Densest packings on the stacked triangular lattice that avoid given separations

The infinite stacked triangular lattice consists of the integer points (x, y, z), with metric R² = x² + xy + y² + 2z². Each site has an occupation n = 0 or 1. Pairs fall into symmetry classes, and no two particles may form a pair of an excluded class.

class | R² | example | pairs per site
1 | 1 | (0,0,0) to (1,0,0) | 3
2 | 2 | (0,0,0) to (0,0,1) | 1
3′ | 3 | (0,0,0) to (1,1,0), Δz = 0 | 3
5 | 5 | (0,0,0) to (1,1,1) | 6
8 | 8 | (0,0,0) to (0,0,2) | 1

Bound the greatest density θ of this hard-core gas, over all configurations, when the excluded classes are {2, 3′}, {1, 2, 3′}, {1, 2, 3′, 5} or {1, 2, 3′, 5, 8}.

An inequality that holds in every state of a small cluster can be averaged over all the cluster's symmetry images. That makes it a linear constraint on θ = ⟨n⟩ in any configuration, periodic or not. Below, a, b, c, … are the values on a cluster's sites, in order, and brackets give the classes of their pairs.

Excluding {2, 3′}.
On the pair a (0,0,0), b (0,0,1) [excluded], ⟨(1−a)(1−b)⟩ = 1 − 2θ ≥ 0. Hence θ ≤ 1/2.
On the equilateral triangle a (2,0,0), b (0,1,0), c (1,2,0) [all pairs excluded], only one particle fits, so 1 − 3θ ≥ 0. Hence θ ≤ 1/3.
With particles only where y − z ≡ 0 mod 3 (3-site cell, space group C2/m), θ = 1/3 is attained.

Excluding {1, 2, 3′}.
On the rhombus a (0,0,0), b (1,0,0), c (0,1,0), d (1,1,0) [all pairs excluded], only one particle fits, so 1 − 4θ ≥ 0. Hence θ ≤ 1/4.
With particles only at (0,0,0), with periods (1,0,1), (1,0,−1), (0,2,0) (4-site cell, space group Fmmm), θ = 1/4 is attained.

Excluding {1, 2, 3′, 5}.
On a (2,0,0), b (0,1,0), c (1,2,0), d (2,0,1), e (0,1,1), f (1,2,1) [all pairs excluded], only one particle fits, so 1 − 6θ ≥ 0. Hence θ ≤ 1/6.
With particles only where 3x + 2y + 3z ≡ 0 mod 6 (6-site cell, space group C2/m), θ = 1/6 is attained.

Excluding {1, 2, 3′, 5, 8}.
On a (1,0,0), b (2,0,0), c (0,1,0), d (1,1,0), e (2,1,0), f (0,2,0), g (1,2,0), k (1,0,1), l (2,0,1), m (0,1,1), o (1,1,1), p (2,1,1), r (0,2,1), s (1,2,1), t (1,0,2), u (2,0,2), v (0,1,2), w (1,1,2), β (2,1,2), γ (0,2,2), ζ (1,2,2), add these lines, whose means follow the arrows:
  −2(a + b + c + e + f + g + k + l + m + p + r + s + t + u + v + β + γ + ζ) − 4o → −40θ
  ao + bo + co + eo + fo + go + ot + ou + ov + oβ + oγ + oζ − (dk + dl + dm + dp + dr + ds + kw + lw + mw + pw + rw + sw) → 0, in a further class 3, with R² = 3
  au + av + bt + bβ + ct + cγ + eu + eζ + fv + fζ + gβ + gγ − (aw + bw + cw + dt + du + dv + dβ + dγ + dζ + ew + fw + gw) → 0, in a further class 9′, with R² = 9
Over 313 allowed states the least sum is −6, so 3 − 20θ ≥ 0. Hence θ ≤ 3/20.
With particles only where x − 7y + 3z ≡ 0, 5, 10 mod 21 (21-site cell, space group P-1), θ = 1/7, which is 1/140 short.

excluded classes | sites in the largest cluster that the bound uses | upper bound | packing's density | gap relative to that density
{2, 3′} | 3 | 1/3 | 1/3 | 0
{1, 2, 3′} | 4 | 1/4 | 1/4 | 0
{1, 2, 3′, 5} | 6 | 1/6 | 1/6 | 0
{1, 2, 3′, 5, 8} | 21 | 3/20 | 1/7 | 5.0%